Raising a lower bound a few operators at a time: one C=N bond and two lone pairs of the molecule CN=C(C)F

The molecule C₃H₆FN (SMILES CN=C(C)F, with its heavy atoms numbered from the left). Bond lengths in Å: N–C3 1.24. We keep 8 electrons in 6 localized RHF/6-31G orbitals, and freeze the other 32. Filled in the mean field: 1 = σ(N–C3), 2 = p(F), 3 = sp(N), 4 = π(N–C3). Empty: 5 = π*(N–C3), 6 = σ*(N–C3).

Let a_p and b_p remove an up and a down electron from orbital p, and E_pq = a_p†a_q + b_p†b_q. Then H = Σ h_pq E_pq + ½ Σ (pq|rs) (E_pq E_rs − δ_qr E_ps) is defined by these rounded integrals, with h_pq = h_qp and (pq|rs) = (qp|rs) = (rs|pq). Any others are set to zero. That can drop small repulsion integrals, apart from their mean field, which we add to h. With that and the rounding, this H is only a model of the active space. Energies are in millihartree.
h11 = −4644, h22 = −3150, h33 = −3706, h44 = −3555, h55 = −3210, h66 = −3127, h13 = −171, h16 = −275, h24 = −29, h25 = 70, h36 = −91, h45 = −265
(11|11) = 834, (11|22) = 297, (11|33) = 534, (11|44) = 573, (11|55) = 561, (11|66) = 746, (22|22) = 875, (22|33) = 243, (22|44) = 278, (22|55) = 324, (22|66) = 309, (33|33) = 735, (33|44) = 487, (33|55) = 468, (33|66) = 534, (44|44) = 511, (44|55) = 506, (44|66) = 552, (55|55) = 536, (55|66) = 566, (66|66) = 726
(13|13) = 36, (14|14) = 71, (15|15) = 28, (16|16) = 164, (24|24) = 4, (25|25) = 27, (34|34) = 36, (35|35) = 33, (36|36) = 33, (45|45) = 155, (46|46) = 31, (56|56) = 44
(11|13) = −8, (11|16) = 47, (11|24) = −4, (11|25) = −38, (11|36) = 37, (11|45) = 32, (22|13) = 11, (22|16) = −35, (22|24) = 2, (22|25) = 108, (22|36) = 11, (22|45) = −55, (33|13) = 42, (33|16) = 122, (33|24) = −20, (33|25) = −32, (33|36) = −8, (33|45) = 150, (44|13) = 5, (44|16) = 36, (44|24) = −5, (44|25) = −34, (44|36) = 16, (44|45) = 44, (55|16) = 7, (55|25) = −30, (55|36) = 19, (55|45) = 4, (66|13) = −7, (66|16) = 39, (66|24) = −2, (66|25) = −36, (66|36) = 28, (66|45) = 24
(12|15) = −4, (12|34) = −2, (12|46) = −4, (13|16) = 20, (13|24) = −2, (13|36) = 16, (13|45) = 19, (14|15) = 3, (14|23) = −3, (14|26) = −6, (14|34) = 20, (14|35) = 24, (14|46) = 2, (14|56) = 50, (15|34) = 13, (15|35) = 9, (15|46) = 29, (15|56) = −2, (16|24) = −17, (16|25) = −6, (16|36) = −17, (16|45) = 122, (23|34) = −5, (23|35) = −5, (23|56) = −2, (24|25) = −2, (24|36) = 3, (24|45) = −23, (25|45) = −7, (26|34) = −2, (26|35) = −2, (26|56) = −5, (34|35) = 33, (34|46) = 9, (34|56) = 11, (35|46) = 6, (35|56) = 15, (36|45) = −19, (46|56) = −2

E₀ is the lowest energy of this finite-basis H for 8 electrons with total spin 0. ⟨H⟩ is linear in the moments γ_pq = ⟨E_pq⟩ and Γ(pq|rs) = ⟨E_pq E_rs⟩ − δ_qr γ_ps, the spin-free one- and two-electron reduced density matrices (RDMs). As H is real, we can take the state to be real, with γ_pq = γ_qp and Γ(pq|rs) = Γ(rs|pq) = Γ(qp|sr). Minimizing ⟨H⟩ over all values of the moments that meet a chosen set of necessary conditions is a semidefinite program, and gives a lower bound (the variational 2-RDM method, or bootstrap).

Our operators are the excitations E_pq, the triplet excitations M_pq = √6 b_p†a_q, the singlet pairs S_pq = b_q a_p + b_p a_q, the triplet pairs T_pq = √6 a_q a_p, the hole pairs S† and T†, and c_p = √2 a_p and c†. The square roots only clear fractions. Averaging a state over all directions of its spin leaves γ and Γ unchanged, so we always do so, for trial states too. Then γ and Γ determine the averages of our operators' products. Normal ordering gives
⟨E_pq†E_rs⟩ = δ_pr γ_qs + Γ(qp|rs)
⟨M_pq†M_rs⟩ = 3δ_pr γ_qs − Γ(qp|rs) − 2Γ(qs|rp)
⟨S_pq†S_rs⟩ = Γ(pr|qs) + Γ(ps|qr)
⟨T_pq†T_rs⟩ = Γ(pr|qs) − Γ(ps|qr)
For holes, add 2δ_pq w_rs + 2δ_rs w_pq − δ_ps w_rq − δ_rq w_ps to each Γ(pq|rs), where w = δ − γ.

The N-representability conditions that we impose are:
- Sum rules, two for the number of electrons and one for the total spin: Σ γ_pp = 8, Σ_r Γ(pq|rr) = 7γ_pq and Σ_r Γ(pr|rq) = −2γ_pq.
- Box bounds: 0 ≤ γ_pp ≤ 2, 0 ≤ Γ(pp|qq) ≤ 4, and any other γ is within ±1 and Γ within ±2.
- ⟨A†A⟩ ≥ 0 for each single operator A above.
- The square O†O has ⟨O†O⟩ ≥ 0 for every real combination O of the operators in a chosen basis, so that their moment matrix ⟨A†B⟩ is positive semidefinite. It has a block for each type of operator, and the constant 1 counts as type E. Complete blocks give the P (S, T), Q (S†, T†) and G (E, M) conditions.

This H is small enough to diagonalize, so we do that first. To make a trial state, we take the main kets of the exact lowest state, and optimize and round their amplitudes. This trial state, which we don't normalize, gives an upper bound. In its kets, pq creates the singlet pair a_p†b_q† + a_q†b_p†, and pp creates a_p†b_p†.
ψ = 500|11 22 33 44⟩ − 83|11 22 33 55⟩ − 25|22 33 44 66⟩ − 15|16 22 33 45⟩ − 12|11 22 44 55⟩ + 11|14 22 33 56⟩ − 8|11 24 33 55⟩ − 7|11 22 33 45⟩ − 7|11 22 33 66⟩ + 7|11 22 36 45⟩ − 7|11 22 44 66⟩ − 7|11 33 44 55⟩ + 7|22 33 55 66⟩ − 5|22 33 44 55⟩ − 4|13 22 44 66⟩ + 2|13 22 55 66⟩ − 2|16 22 33 55⟩ + |16 25 33 44⟩
Its energy is U ≈ −17858.281, and its correlation energy, counted from its first ket, is 57. The orbitals hold 1.99, 2.00, 2.00, 1.94, 0.07 and 0.01 electrons, each rounded separately. By the gap we mean U minus the lower bound, and by a gain or loss a rise or fall of the lower bound. We also solve with complete blocks beforehand, and use that bound and E₀ to judge our progress and decide when to stop.

We start from the 97 operators that come nearest to annihilating ψ, and add 9 by a quick search that, after each solve, takes the candidate with the highest estimated gain per operator. That gives this basis:
Block E: all but the constant, E11, E22, E33, E41, E43, E44, E45, E51, E52, E62, E63, E64 and E65
Block M: all but M41, M43, M45, M51, M52, M53, M54, M61, M62, M63, M64 and M65
Block S: all but S11, S12, S13, S22, S23, S24, S33, S34 and S44
Block S†: all but S46† and S56†
Block T: all but T12, T13, T14, T23, T24 and T34
Block T†: all but T46† and T56†
Block c: c5, c6
Block c†: all but c5† and c6†
The bound is then −17905.6.

At each step we look for single operators or small groups that would rule out the current minimizer, and shortlist them, mainly by cheap estimates that use ψ. We try each candidate by solving again, and keep the one that raises the bound most per operator. Those that we show or work through are picked afterwards: the winner, and a sample that favours large gains and violations. Choices are made before rounding, and ties or very near ties are broken arbitrarily. Gains, losses and computed bounds follow from the rounded gaps, so a very small gain or loss shows as zero. Moments, matrix entries, weights and other diagnostics are each rounded from unrounded values, so they can disagree in the last digits, or show as zero when small. Numbers are computed in floating point unless they are called proved. Proved bounds are rounded outwards, and the windows between them come from the printed numbers, as do percentages. By the minimizer we mean the optimal moments, taken near their analytic centre if they aren't unique.

The dual solution is a certificate: it writes ⟨H⟩ as the bound plus nonnegative terms, such as weighted squares. A term's slack is its value in ψ, so the slacks add up to the gap and show where the bound, or ψ, falls short. In a tight certificate, an operator's square can therefore have a large weight only if the operator nearly annihilates ψ. A certificate's split into squares isn't unique, so squares that we quote in different places can come from different splits. If a square averages to −v at the minimizer, forcing it up to zero should raise the bound by about kv²/2, where k is its stiffness. A new operator often gains more than that, since it allows other squares too. One extra solve gives the stiffness of every square: 1/k = gᵀ(∇²Φ)⁻¹g, where g is the gradient of that average with respect to the independent moments, and Φ = −μ Σ log det is the interior-point solver's barrier, summed over the blocks and scalar inequalities, at the central path's point with μ = gap/200.

Step 1. The gap is 47.3. We try 29 candidates, and show 12.
(a) The minimizer has Γ(16|54) = −0.13 (0.03 in ψ; coefficient 244 in ⟨H⟩, counting every term with this moment), γ44 = 1.89, γ55 = 0.12, γ66 = 0.05, Γ(16|45) = −0.27, Γ(16|61) = 0.00, Γ(45|45) = −0.44 and Γ(45|54) = −0.01. For O = E16 + E45 + 0.3 E54,
⟨O†O⟩ = [γ66 + Γ(16|61)] + [γ55 + Γ(45|54)] + 0.09[γ44 + Γ(45|54)] + 2Γ(16|54) + 0.6Γ(16|45) + 0.6Γ(45|45) = 0.05 + 0.11 + 0.17 − 0.26 − 0.16 − 0.26 = −0.35, against 0.043 in ψ.
Adding E45 would give the enlarged matrix the lowest eigenvalue −0.24, whose eigenvector's square has stiffness 980, which suggests a gain of 28. It gains 27.6.
(b) The minimizer has Γ(44|44) = 1.89, Γ(46|46) = −0.07, Γ(55|55) = 0.089, Γ(56|56) = −0.007 and Γ(66|66) = 0.00. For O = S55 + 0.8 S66 + 0.3 S44,
⟨O†O⟩ = 2Γ(55|55) + 1.28Γ(66|66) + 0.18Γ(44|44) + 3.2Γ(56|56) + 1.2Γ(45|45) + 0.96Γ(46|46) = 0.178 + 0.000 + 0.340 − 0.022 − 0.528 − 0.067 = −0.099, against 0.076 in ψ.
Adding S44 would give eigenvalue −0.064 and stiffness 440, so we expect 0.9. It gains 1.7.
(c) The minimizer has Γ(16|16) = −0.160 (−0.10 in ψ; coefficient 164 in ⟨H⟩), Γ(66|66) = 0.001 (0.006 in ψ) and Γ(11|11) = 1.94. For O = S66 + 0.1 S11,
⟨O†O⟩ = 2Γ(66|66) + 0.02Γ(11|11) + 0.4Γ(16|16) = 0.002 + 0.039 − 0.064 = −0.023, against 0.012 in ψ.
Adding S11 would give eigenvalue −0.027 and stiffness 3000, so we expect 1.1. It gains 2.5.
Gains from other candidates: E63 → 2.6; M41 → 4.5; M43 → 0.3; M45 and M54 → 3.5; M45, M54 and M61 → 5.9; M65 → 2.1; S46† → 2.4; S56† → 11.1; T46† → 1.7.
We keep E45, which moves an electron from π*(N–C3) to π(N–C3). To see why E45 and E54 go together, note that E45|11 22 33 55⟩ = E54|11 22 33 44⟩. These kets have amplitudes −83 and 500 in ψ, so they cancel in E45 + 0.17 E54. Its square averages to 0.016 in ψ, against 0.069 for E45 alone. The new certificate has E45 in the square of E45 + 0.72 E16 − 0.28 E36 + 0.26 E54 + …, with weight 150, and its cross terms with E45 supply 216 of the coefficient 244 of Γ(16|54) in ⟨H⟩.

Step 2. The gap is 19.74. We try 26 candidates, and show 9.
The minimizer has Γ(15|46) = −0.13 (0.02 in ψ; coefficient 58 in ⟨H⟩) and Γ(11|44) = 3.821 (3.855 in ψ). For A = S14† and B = S56†,
⟨A†A⟩ = 2 − γ11 − γ44 + Γ(11|44) + Γ(14|41) = 0.002
⟨A†B⟩ = Γ(15|46) + Γ(16|45) = −0.31, ⟨B†B⟩ = 2 − γ55 − γ66 + Γ(55|66) + Γ(56|65) = 1.94
So O = A + 0.2B has ⟨O†O⟩ = −0.044, against 0.031 in ψ.
Adding S56† would give eigenvalue −0.046 and stiffness 68, so we expect 0.07. It gains 8.15.
Other candidates:
add | lowest eigenvector of the enlarged matrix | eigenvalue −v | eigenvector's square in ψ | k | kv²/2 | gain
E33 | E45 + 0.2 E54 − 0.1 E36 + 0.05 E33 + … | −0.0090 | 0.0090 | 9400 | 0.38 | 0.70
E51 | 0.9 E46 + 0.3 E15 + 0.07 E35 + 0.07 E51 + … | −0.010 | 0.014 | 17000 | 0.85 | 1.36
E65 | 0.8 E14 + 0.5 E65 + 0.2 E34 + 0.1 E35 + … | −0.033 | 0.0020 | 5700 | 3.1 | 3.42
M45 | 0.7 M16 − 0.5 M45 + 0.4 M36 + 0.3 M44 + … | −0.039 | 0.025 | 1100 | 0.84 | 1.82
M65 | 0.8 M56 + 0.5 M34 − 0.2 M65 − 0.2 M35 + … | −0.0060 | 0.027 | 1900 | 0.03 | 0.12
S11 | S66 + 0.1 S55 + 0.08 S11 − 0.03 S16 + … | −0.026 | 0.010 | 5300 | 1.8 | 2.22
S44 | 0.7 S66 + 0.7 S55 + 0.2 S44 + 0.1 S45 + … | −0.062 | 0.018 | 600 | 1.2 | 1.43
S46† | 0.5 S15† + 0.5 S46† + 0.5 S35† − 0.4 S12† + … | −0.020 | 0.012 | 1500 | 0.30 | 1.21
We keep S56†, which puts a singlet pair into π*(N–C3) and σ*(N–C3). Note that S14†|14 22 33 56⟩ = −2 S56†|11 22 33 44⟩ and S14†|16 22 33 45⟩ = S56†|11 22 33 44⟩. In ψ, |14 22 33 56⟩, |16 22 33 45⟩ and |11 22 33 44⟩ have amplitudes 11, −15 and 500, so they cancel in S14† + 0.074 S56†. Its square averages to 0.00021 in ψ, against 0.011 for S14† alone. The new certificate has S56† in the square of S14† + 0.09 S56† + 0.03 S15† + …, with weight 319, and its cross terms with S56† supply all of the coefficient 58 of Γ(15|46) in ⟨H⟩.

Step 3. The gap is 11.59. We try 25 candidates, and show 8.
The minimizer has Γ(45|54) = −0.004 (0.004 in ψ; coefficient 155 in ⟨H⟩) and Γ(45|45) = −0.339 (−0.320 in ψ; coefficient 155 in ⟨H⟩). For A = E45, B = E54, C = E61 and D = E11,
⟨A†A⟩ = γ55 + Γ(45|54) = 0.0748
⟨A†B⟩ = Γ(45|45) = −0.3394, ⟨B†B⟩ = γ44 + Γ(45|54) = 1.924
⟨A†C⟩ = Γ(16|45) = −0.173, ⟨B†C⟩ = Γ(16|54) = 0.042, ⟨C†C⟩ = γ11 + Γ(16|61) = 1.98
⟨A†D⟩ = Γ(11|45) = −0.119, ⟨B†D⟩ = Γ(11|45) = −0.12, ⟨C†D⟩ = Γ(11|16) = 0.02, ⟨D†D⟩ = γ11 + Γ(11|11) = 3.96
So O = A + 0.18B + 0.1C + 0.03D has ⟨O†O⟩ = −0.0031, against 0.0063 in ψ.
Adding E11 would give eigenvalue −0.0054 and stiffness 15000, so we expect 0.22. It gains 0.29.
Other candidates:
add | eigenvector | −v | in ψ | k | kv²/2 | gain
1 | 0.9 E45 − 0.2 E16 + 0.2 E54 + 0.07 + … | −0.0055 | 0.0058 | 15000 | 0.23 | 0.29
E22 | 0.9 E45 − 0.2 E16 + 0.2 E54 + 0.04 E22 + … | −0.0055 | 0.0058 | 15000 | 0.23 | 0.29
E63 | 0.7 E45 − 0.6 E36 + 0.3 E16 − 0.07 E63 + … | −0.0094 | 0.0070 | 20000 | 0.88 | 1.65
E65 | 0.8 E14 + 0.5 E65 + 0.3 E56 + 0.2 E34 + … | −0.023 | 0.0047 | 5500 | 1.5 | 1.92
M51, M64, M65 | 0.6 M46 + 0.6 M56 + 0.3 M15 − 0.3 M65 + … | −0.034 | 0.031 | 840 | 0.49 | 0.97
S44 | 0.7 S66 + 0.6 S55 + 0.1 S44 + 0.1 S45 + … | −0.062 | 0.016 | 780 | 1.5 | 1.02
T46† | 0.8 T15† + 0.4 T46† + 0.3 T35† − 0.2 T12† + … | −0.018 | 0.0054 | 4600 | 0.75 | 1.77
We keep E65, which moves an electron from π*(N–C3) to σ*(N–C3). Since E65 takes an electron from the nearly empty π*(N–C3), it nearly annihilates ψ, and its square averages to only 0.067 there. The new certificate has E65 in the square of E14 + 0.46 E65 + 0.32 E56 + 0.24 E23 + …, with weight 112, and its cross terms with E65 supply 34 of the coefficient 44 of Γ(56|56) in ⟨H⟩.

Step 4. The gap is 9.67. We try 28 candidates.
Terms with most slack, taking at most one from each block: the square of E16 + 0.44 E45 − 0.36 E36 + 0.18 E54 + … with weight 390 has 1.6; the square of S44† + 0.99 S11† + 0.95 S33† − 0.33 S13† + … with weight 60 has 1.6.
As a check, we then solve for each operator not yet in block E, with these gains: the constant → 0.64; E11 → 0.64; E22 → 0.64; E33 → 0.65; E41 → 0.12; E43 → 0.06; E44 → 0.64; E51 → 0.02; E52 → 0.18; E62 → 0.02; E63 → 1.42; E64 → 0.88.
And for each not yet in block M: M41 → 0.58; M43 → 0.20; M45 → 0.32; M51 → 0.02; M52 → 0.06; M53 → 0.00; M54 → 0.42; M61 → 0.21; M62 → 0.00; M63 → 0.26; M64 → 0.03; M65 → 0.20.
And for each not yet in block S: S11 → 0.29; S12 → 0.00; S13 → 0.01; S22 → 0.00; S23 → 0.00; S24 → 0.00; S33 → 0.05; S34 → 0.00; S44 → 0.53.
And for each not yet in block S†: S46† → 0.55.
And for each not yet in block T†: T46† → 0.24; T56† → 0.30.
The best of these is also the best of our candidates. We keep E63, which moves an electron from sp(N) to σ*(N–C3).

Step 5. The gap is 8.25. We try 25 candidates, and show 11.
(a) The minimizer has Γ(11|45) = −0.16 (−0.04 in ψ; coefficient 64 in ⟨H⟩) and Γ(45|54) = −0.001 (0.004 in ψ; coefficient 155 in ⟨H⟩). For A = E45, B = E54, C = E61 and D = E11,
⟨A†A⟩ = γ55 + Γ(45|54) = 0.0716
⟨A†B⟩ = Γ(45|45) = −0.322, ⟨B†B⟩ = γ44 + Γ(45|54) = 1.93
⟨A†C⟩ = Γ(16|45) = −0.179, ⟨B†C⟩ = Γ(16|54) = 0.04, ⟨C†C⟩ = γ11 + Γ(16|61) = 1.99
⟨A†D⟩ = Γ(11|45) = −0.158, ⟨B†D⟩ = Γ(11|45) = −0.16, ⟨C†D⟩ = Γ(11|16) = 0.00, ⟨D†D⟩ = γ11 + Γ(11|11) = 3.96
So O = A + 0.17B + 0.1C + 0.05D has ⟨O†O⟩ = −0.0053, against 0.010 in ψ.
Adding E11 would give eigenvalue −0.0091 and stiffness 10000, so we expect 0.41. It gains 0.77.
(b) The minimizer has Γ(22|66) = 0.036 (0.030 in ψ). For A = M26, B = M15 and C = M64,
⟨A†A⟩ = 3γ66 − 2Γ(22|66) − Γ(26|62) = 0.00022
⟨A†B⟩ = −2Γ(12|65) − Γ(15|62) = 0.0006, ⟨B†B⟩ = 3γ55 − 2Γ(11|55) − Γ(15|51) = 0.037
⟨A†C⟩ = −3Γ(26|46) = −0.041, ⟨B†C⟩ = −Γ(15|46) − 2Γ(16|45) = 0.36, ⟨C†C⟩ = 3γ44 − 2Γ(44|66) − Γ(46|64) = 5.78
So O = A − 0.2B + 0.02C has ⟨O†O⟩ = −0.00075, against 0.00065 in ψ.
Adding M64 would give eigenvalue −0.0042 and stiffness 2000, so we expect 0.02. It gains 0.05.
Gains from other candidates: E33 → 0.77; E41 → 0.12; E44 → 0.76; E52 → 0.21; M41 → 0.44; M45 → 0.34; S33 → 0.01; S44 → 0.53; S46† → 0.46.
We keep E11, which counts the electrons in σ(N–C3).

Step 6. The gap is 7.48. We try 25 candidates, and show 12.
Slack in each block or other part of the certificate, leaving out any that rounds to zero: E 1.7, M 1.5, S† 3.0, T† 1.3.
(a) The minimizer has Γ(46|46) = −0.12 (−0.03 in ψ; coefficient 31 in ⟨H⟩), Γ(56|56) = −0.007 (0.006 in ψ; coefficient 44 in ⟨H⟩), Γ(44|44) = 1.92, Γ(45|45) = −0.32, Γ(55|55) = 0.069 and Γ(66|66) = 0.004. For O = S66 + 0.7 S55 + 0.2 S44,
⟨O†O⟩ = 2Γ(66|66) + 0.98Γ(55|55) + 0.08Γ(44|44) + 2.8Γ(56|56) + 0.8Γ(46|46) + 0.56Γ(45|45) = 0.008 + 0.068 + 0.154 − 0.020 − 0.096 − 0.179 = −0.065, against 0.038 in ψ.
Adding S44 would give eigenvalue −0.044 and stiffness 550, so we expect 0.53. It gains 0.69.
(b) The minimizer has Γ(46|46) = −0.12 (−0.03 in ψ; coefficient 31 in ⟨H⟩). For A = E46, B = E64 and C = E53,
⟨A†A⟩ = γ66 + Γ(46|64) = 0.0043
⟨A†B⟩ = Γ(46|46) = −0.122, ⟨B†B⟩ = γ44 + Γ(46|64) = 1.92
⟨A†C⟩ = Γ(35|46) = −0.06, ⟨B†C⟩ = Γ(35|64) = 0.00, ⟨C†C⟩ = γ33 + Γ(35|53) = 1.92
So O = A + 0.06B + 0.03C has ⟨O†O⟩ = −0.0053, against 0.0051 in ψ.
Adding E64 would give eigenvalue −0.0094 and stiffness 14000, so we expect 0.62. It gains 0.95.
Gains from other candidates: the constant → 0.52; E33 → 0.17; E44 → 0.21; M41 → 0.40; M45 → 0.09; M51 and M64 → 0.67; M63 → 0.08; M65 → 0.15; S46† → 0.41; T46† → 0.12.
We keep E64, which moves an electron from π(N–C3) to σ*(N–C3).

Step 7. The gap is 6.53. We try 29 candidates, and show 11.
Terms with most slack: the square of T45† − 0.38 T16† + 0.07 T36† − 0.06 T24† + … with weight 140 has 0.9; the square of S11† + 0.79 S33† + 0.61 S44† + 0.2 S13† + … with weight 95 has 0.9; the square of E16 + 0.64 E45 + 0.2 E54 − 0.14 E36 + … with weight 377 has 0.8.
(a) The minimizer has Γ(33|66) = 0.0313 (0.0280 in ψ) and Γ(36|36) = −0.058 (−0.027 in ψ; coefficient 33 in ⟨H⟩). For A = M36 and B = M63,
⟨A†A⟩ = 3γ66 − 2Γ(33|66) − Γ(36|63) = 0.0024
⟨A†B⟩ = −3Γ(36|36) = 0.175, ⟨B†B⟩ = 3γ33 − 2Γ(33|66) − Γ(36|63) = 5.94
So O = A − 0.03B has ⟨O†O⟩ = −0.0028, against 0.0021 in ψ.
Adding M63 would give eigenvalue −0.0041 and stiffness 8100, so we expect 0.07. It gains 0.09.
(b) The minimizer has Γ(55|66) = 0.024 (0.010 in ψ) and Γ(14|26) = 0.017 (0.000 in ψ; coefficient −12 in ⟨H⟩). For A = M56, B = M26 and C = M41,
⟨A†A⟩ = 3γ66 − 2Γ(55|66) − Γ(56|65) = 0.009
⟨A†B⟩ = −2Γ(25|66) − Γ(26|65) = −0.001, ⟨B†B⟩ = 3γ66 − 2Γ(22|66) − Γ(26|62) = 0.000
⟨A†C⟩ = −Γ(14|56) − 2Γ(16|54) = −0.046, ⟨B†C⟩ = −Γ(14|26) − 2Γ(16|24) = −0.021, ⟨C†C⟩ = 3γ11 − 2Γ(11|44) − Γ(14|41) = 0.16
So O = A + 0.9B + 0.4C has ⟨O†O⟩ = −0.019, against 0.020 in ψ.
Adding M41 would give eigenvalue −0.015 and stiffness 3400, so we expect 0.38. It gains 0.45.
(c) The minimizer has Γ(46|46) = −0.083 (−0.03 in ψ; coefficient 31 in ⟨H⟩), Γ(16|16) = −0.129 (−0.100 in ψ; coefficient 164 in ⟨H⟩), Γ(11|11) = 1.98, Γ(14|14) = 0.01, Γ(44|44) = 1.93 and Γ(66|66) = 0.0067. For O = S66 + 0.06 S11 + 0.04 S44,
⟨O†O⟩ = 2Γ(66|66) + 0.0072Γ(11|11) + 0.0032Γ(44|44) + 0.24Γ(16|16) + 0.16Γ(46|46) + 0.0096Γ(14|14) = 0.0134 + 0.0143 + 0.0062 − 0.0310 − 0.0133 + 0.0001 = −0.0103, against 0.0045 in ψ.
Adding S11 and S44 would give eigenvalue −0.039 and stiffness 700, so we expect 0.53. They gain 0.77, and separately they gain 0.09 and 0.26.
Gains from other candidates: the constant → 0.44; E22 → 0.23; M51 → 0.02; M54, M61 and M63 → 0.37; S11 → 0.09; S44 → 0.26; S46† → 0.32; T56† → 0.07.
We keep M41, which moves an electron from σ(N–C3) to π(N–C3) and flips its spin.

Step 8. The gap is 6.08. We try 27 candidates, and show 10.
(a) For A = T34†, B = T12† and C = T56†,
⟨A†A⟩ = 6 − 3γ33 − 3γ44 + Γ(33|44) − Γ(34|43) = 0.0009
⟨A†B⟩ = Γ(13|24) − Γ(14|23) = 0.0002, ⟨B†B⟩ = 6 − 3γ11 − 3γ22 + Γ(11|22) − Γ(12|21) = 0.0003
⟨A†C⟩ = Γ(35|46) − Γ(36|45) = −0.094, ⟨B†C⟩ = Γ(15|26) − Γ(16|25) = −0.059, ⟨C†C⟩ = 6 − 3γ55 − 3γ66 + Γ(55|66) − Γ(56|65) = 5.75
So O = A + 0.8B + 0.02C has ⟨O†O⟩ = −0.0019, against 0.00018 in ψ.
Adding T56† would give eigenvalue −0.0014 and stiffness 25000, so we expect 0.02. It gains 0.10.
(b) The minimizer has Γ(16|16) = −0.128 (−0.100 in ψ; coefficient 164 in ⟨H⟩) and Γ(16|25) = 0.042 (0.008 in ψ; coefficient −12 in ⟨H⟩). For A = E16, B = E54, C = E61 and D = E52,
⟨A†A⟩ = γ66 + Γ(16|61) = 0.02149
⟨A†B⟩ = Γ(16|45) = −0.1606, ⟨B†B⟩ = γ44 + Γ(45|54) = 1.929
⟨A†C⟩ = Γ(16|16) = −0.1279, ⟨B†C⟩ = Γ(16|54) = 0.037, ⟨C†C⟩ = γ11 + Γ(16|61) = 1.99
⟨A†D⟩ = Γ(16|25) = 0.042, ⟨B†D⟩ = γ24 + Γ(25|54) = 0.00, ⟨C†D⟩ = Γ(16|52) = −0.01, ⟨D†D⟩ = γ22 + Γ(25|52) = 1.93
So O = A + 0.08B + 0.06C − 0.02D has ⟨O†O⟩ = −0.00057, against 0.0011 in ψ.
Adding E52 would give eigenvalue −0.0024 and stiffness 72000, so we expect 0.21. It gains 0.44.
Gains from other candidates: E33 → 0.20; E44 → 0.13; M63 → 0.14; M65 → 0.02; S11 and S44 → 0.63; S12 → 0.01; S44 → 0.15; S46† → 0.07.
We keep E52, which moves an electron from p(F) to π*(N–C3).

Step 9. The gap is 5.64. We try 27 candidates, and show 8.
(a) For A = T34† and B = T56†,
⟨A†A⟩ = 6 − 3γ33 − 3γ44 + Γ(33|44) − Γ(34|43) = 0.00083
⟨A†B⟩ = Γ(35|46) − Γ(36|45) = −0.094, ⟨B†B⟩ = 6 − 3γ55 − 3γ66 + Γ(55|66) − Γ(56|65) = 5.75
So O = A + 0.02B has ⟨O†O⟩ = −0.00063, against 0.00027 in ψ.
Adding T56† would give eigenvalue −0.0010 and stiffness 50000, so we expect 0.03. It gains 0.08.
(b) The minimizer has Γ(15|46) = −0.019 (0.016 in ψ; coefficient 58 in ⟨H⟩) and Γ(16|16) = −0.129 (−0.100 in ψ; coefficient 164 in ⟨H⟩). For A = M16, B = M45, C = M54 and D = M61,
⟨A†A⟩ = 3γ66 − 2Γ(11|66) − Γ(16|61) = 0.029
⟨A†B⟩ = −2Γ(14|56) − Γ(16|54) = 0.026, ⟨B†B⟩ = 3γ55 − 2Γ(44|55) − Γ(45|54) = 0.193
⟨A†C⟩ = −2Γ(15|46) − Γ(16|45) = 0.197, ⟨B†C⟩ = −3Γ(45|45) = 0.991, ⟨C†C⟩ = 3γ44 − 2Γ(44|55) − Γ(45|54) = 5.77
⟨A†D⟩ = −3Γ(16|16) = 0.388, ⟨B†D⟩ = −2Γ(15|46) − Γ(16|45) = 0.20, ⟨C†D⟩ = −2Γ(14|56) − Γ(16|54) = 0.03, ⟨D†D⟩ = 3γ11 − 2Γ(11|66) − Γ(16|61) = 5.93
So O = A + 0.6B − 0.14C − 0.1D has ⟨O†O⟩ = −0.020, against 0.011 in ψ.
Adding M45, M54 and M61 would give eigenvalue −0.016 and stiffness 1700, so we expect 0.22. They gain 0.50, and separately they gain 0.04, 0.04 and 0.01.
Gains from other candidates: the constant → 0.31; E22 → 0.19; E41 → 0.14; S11, S33 and S44 → 0.87; S11 and S44 → 0.64; S44 → 0.19.
We keep S11 and S44. Note that S66|22 33 44 66⟩ = S11|11 22 33 44⟩. These kets have amplitudes −25 and 500 in ψ, so they cancel in S66 + 0.05 S11. Its square averages to 0.0023 in ψ, against 0.012 for S66 alone. The new certificate has S11 in the square of S66 + 0.29 S55 + 0.09 S36 + 0.07 S11 + …, with weight 43.

Step 10. The gap is 5.00. We try 28 candidates, and show 12.
(a) The minimizer has Γ(56|65) = −0.004 (0.002 in ψ; coefficient 44 in ⟨H⟩). For A = E56 and B = E41,
⟨A†A⟩ = γ66 + Γ(56|65) = 0.0130
⟨A†B⟩ = Γ(14|56) = −0.0311, ⟨B†B⟩ = γ11 + Γ(14|41) = 0.065
So O = A + 0.5B has ⟨O†O⟩ = −0.0019, against 0.0021 in ψ.
Adding E41 would give eigenvalue −0.0036 and stiffness 26000, so we expect 0.17. It gains 0.31.
(b) The minimizer has Γ(15|46) = −0.03 (0.02 in ψ; coefficient 58 in ⟨H⟩) and Γ(16|16) = −0.133 (−0.100 in ψ; coefficient 164 in ⟨H⟩). For A = M16, B = M45, C = M54 and D = M61,
⟨A†A⟩ = 3γ66 − 2Γ(11|66) − Γ(16|61) = 0.032
⟨A†B⟩ = −2Γ(14|56) − Γ(16|54) = 0.026, ⟨B†B⟩ = 3γ55 − 2Γ(44|55) − Γ(45|54) = 0.180
⟨A†C⟩ = −2Γ(15|46) − Γ(16|45) = 0.217, ⟨B†C⟩ = −3Γ(45|45) = 0.992, ⟨C†C⟩ = 3γ44 − 2Γ(44|55) − Γ(45|54) = 5.77
⟨A†D⟩ = −3Γ(16|16) = 0.40, ⟨B†D⟩ = −2Γ(15|46) − Γ(16|45) = 0.22, ⟨C†D⟩ = −2Γ(14|56) − Γ(16|54) = 0.03, ⟨D†D⟩ = 3γ11 − 2Γ(11|66) − Γ(16|61) = 5.93
So O = A + 0.9B − 0.2C − 0.1D has ⟨O†O⟩ = −0.048, against 0.012 in ψ.
Adding M45, M54 and M61 would give eigenvalue −0.026 and stiffness 2100, so we expect 0.71. They gain 1.02, and separately they gain 0.01, 0.00 and 0.00.
Gains from other candidates: E33 → 0.09; E44 → 0.05; E51 → 0.11; M43 → 0.06; M54, M61 and M63 → 0.29; M61 and M63 → 0.05; M63 → 0.03; M65 → 0.04; S33 → 0.23; T46† → 0.15.
We keep M45, M54 and M61. Note that M16|22 33 44 66⟩ = −M61|11 22 33 44⟩. These kets have amplitudes −25 and 500 in ψ, so they cancel in M16 − 0.05 M61. Its square averages to 0.0035 in ψ, against 0.019 for M16 alone. The new certificate has M61 in the square of M16 + 0.5 M45 − 0.45 M33 − 0.07 M61 + …, with weight 61, and its cross terms with M61 supply 27 of the coefficient 164 of Γ(16|16) in ⟨H⟩.

Step 11. The gap is 3.98. We try 25 candidates.
Slack by part: E 1.39, M 0.71, S 0.27, S† 0.83, T† 0.78.
The off-diagonal moments that lower the minimizer's energy most, relative to ψ, are Γ(33|45) = −0.052 (−0.044 in ψ; coefficient 300 in ⟨H⟩), Γ(15|46) = −0.02 (0.02 in ψ; coefficient 58 in ⟨H⟩) and Γ(16|16) = −0.110 (−0.100 in ψ; coefficient 164 in ⟨H⟩).
As a check, we then solve for each operator not yet in block E, with these gains: the constant → 0.52; E22 → 0.35; E33 → 0.20; E41 → 0.92; E43 → 0.02; E44 → 0.42; E51 → 0.08; E62 → 0.00.
And for each not yet in block M: M43 → 0.01; M51 → 0.14; M52 → 0.11; M53 → 0.04; M62 → 0.00; M63 → 0.09; M64 → 0.01; M65 → 0.05.
And for each not yet in block S: S12 → 0.01; S13 → 0.07; S22 → 0.00; S23 → 0.00; S24 → 0.00; S33 → 0.43; S34 → 0.01.
And for each not yet in block S†: S46† → 0.06.
And for each not yet in block T†: T46† → 0.14; T56† → 0.03.
The best of these is also the best of our candidates. We keep E41, which moves an electron from σ(N–C3) to π(N–C3). Since E41 puts an electron into the nearly full π(N–C3), it nearly annihilates ψ, and its square averages to only 0.065 there. The new certificate has E41 in the square of E56 + 0.55 E41 + 0.31 E23 + 0.09 E35 + …, with weight 166, and its cross terms with E41 supply 17 of the coefficient 48 of Γ(14|35) in ⟨H⟩.

Step 12. The gap is 3.06. We try 21 candidates, and show 7.
Terms with most slack: the square of E16 + 0.82 E45 − 0.29 E36 + 0.23 E54 + … with weight 280 has 0.5; the square of T16† − 0.1 T13† − 0.09 T25† − 0.07 T36† + … with weight 101 has 0.32.
add | eigenvector | −v | in ψ | k | kv²/2 | gain
1 | 0.4 E66 + 0.4 E11 − 0.3 E45 − 0.7 + … | −0.0018 | 0.00058 | 180000 | 0.29 | 0.44
E43 | 0.5 E26 + 0.5 E56 − 0.3 E23 − 0.2 E43 + … | −0.0011 | 0.00082 | 19000 | 0.01 | 0.04
E44 | 0.5 E66 − 0.5 E44 + 0.5 E11 − 0.5 E55 + … | −0.0077 | 0.0021 | 11000 | 0.33 | 0.40
M52 | 0.6 M16 − 0.6 M25 + 0.5 M45 + 0.021 M52 + … | −0.0019 | 0.0022 | 22000 | 0.04 | 0.06
M63 | 0.7 M36 − 0.5 M16 − 0.4 M31 − 0.03 M63 + … | −0.0026 | 0.0025 | 12000 | 0.04 | 0.06
S33 | 0.9 S66 + 0.4 S55 + 0.07 S44 + 0.04 S33 + … | −0.0060 | 0.0029 | 17000 | 0.31 | 0.40
T46† | 0.6 T23† + 0.6 T15† + 0.3 T46† + 0.2 T26† + … | −0.0025 | 0.0021 | 3900 | 0.01 | 0.05
We keep the constant.

Step 13. The gap is 2.622. We try 20 candidates, and show 8.
Slack by part: E 1.54, M 0.18, S 0.20, S† 0.49, T† 0.21.
add | eigenvector | −v | in ψ | k | kv²/2 | gain
E22 | 0.7 E16 − 0.3 E36 − 0.3 E22 + 0.3 + … | −0.00026 | 0.00061 | 450000 | 0.015 | 0.050
E33 | 0.9 E16 + 0.2 E33 − 0.2 E31 − 0.3 + … | −0.00061 | 0.00050 | 160000 | 0.030 | 0.152
E51 | 0.8 E56 + 0.4 E41 + 0.3 E26 − 0.011 E51 + … | −0.00024 | 0.00081 | 700000 | 0.020 | 0.045
M52 | 0.6 M25 − 0.5 M45 − 0.5 M16 − 0.021 M52 + … | −0.0020 | 0.0024 | 14000 | 0.028 | 0.057
S13 | 0.9 S66 + 0.3 S55 + 0.07 S44 − 0.03 S13 + … | −0.0012 | 0.0023 | 78000 | 0.056 | 0.075
S24 | 0.9 S66 + 0.4 S55 + 0.08 S44 − 0.016 S24 + … | −0.00042 | 0.0028 | 73000 | 0.006 | 0.019
S33 | 0.9 S66 + 0.5 S55 + 0.09 S44 + 0.04 S33 + … | −0.0059 | 0.0026 | 19000 | 0.33 | 0.332
T46† | 0.8 T23† + 0.5 T15† + 0.3 T26† + 0.2 T46† + … | −0.0022 | 0.0015 | 3900 | 0.009 | 0.036
We keep S33, which takes a singlet pair from sp(N). The new certificate has S33 in the square of S66 + 0.35 S55 + 0.07 S44 + 0.03 S33 + …, with weight 71, and its cross terms with S33 supply 8.9 of the coefficient 33 of Γ(36|36) in ⟨H⟩.

With 16 operators added, the bound is −17860.571 and the gap is 2.290. We stop here, because little is left to gain in this way.

To judge what completing one block would gain, we can add up kv²/2 over the negative eigenvectors that it would have at the last minimizer:
block | lowest eigenvalue | Σ kv²/2 | gain
E | −0.0012 | 0.054 | 0.252
M | −0.0024 | 0.044 | 0.122
S | −0.0016 | 0.058 | 0.097
S† | −0.00055 | 0.005 | 0.015
T | 0.0032 | 0 | 0.000
T† | −0.0020 | 0.009 | 0.033
Completing every block, which gives all of P, Q and G, would leave a gap of 1.827. Adding the T1 and T2 conditions as well, ⟨O†O + OO†⟩ ≥ 0 for every cubic O, would leave 0.258.

To see which of the first 12 choices still matter, we take each out of the final basis in turn:
operators | gain when added | loss if removed now
E45 | 27.6 | 27.8
S56† | 8.15 | 0.094
E65 | 1.92 | 0.78
E63 | 1.42 | 1.77
E11 | 0.77 | 0.357
E64 | 0.95 | 0.097
M41 | 0.45 | 0.004
E52 | 0.44 | 0.71
S11, S44 | 0.64 | 1.50
M45, M54, M61 | 1.02 | 1.98
E41 | 0.92 | 0.85
1 | 0.44 | 0.365

The sum-of-squares certificate for the conditions that we chose, rounded to rational numbers and verified in exact arithmetic, proves E₀ ≥ −17860.571. These are some of its main squares:
weight | operator | slack
643 | E16 + 0.25 E45 + 0.12 E54 + 0.07 E61 + … | 0.30
197 | E45 − 0.2 E66 − 0.19 E11 + 0.42 + … | 0.38
176 | E56 + 0.51 E41 + 0.26 E23 − 0.26 E14 + … | 0.22
95 | M16 − 0.54 M33 + 0.46 M45 − 0.36 M11 + … | 0.12
71 | M66 + 0.98 M55 + 0.95 M44 + 0.94 M11 + … | 0.03
53 | S11† + 0.54 S44† − 0.15 S36† + 0.09 S55† + … | 0.01
Note that E16|16 22 33 45⟩ = 2 E54|11 22 33 44⟩ and E16|14 22 33 56⟩ = −E54|11 22 33 44⟩. In ψ, |16 22 33 45⟩, |14 22 33 56⟩ and |11 22 33 44⟩ have amplitudes −15, 11 and 500, so they cancel in E16 + 0.082 E54. Its square averages to 0.0052 in ψ, against 0.018 for E16 alone.

With the trial state, we have proved −17860.571 ≤ E₀ ≤ −17858.280, a window of 2.291, or 4.0% of ψ's correlation energy. Our earlier diagonalization gave E₀ ≈ −17858.521, so the lower bound is off by 2.050 and the upper by 0.241.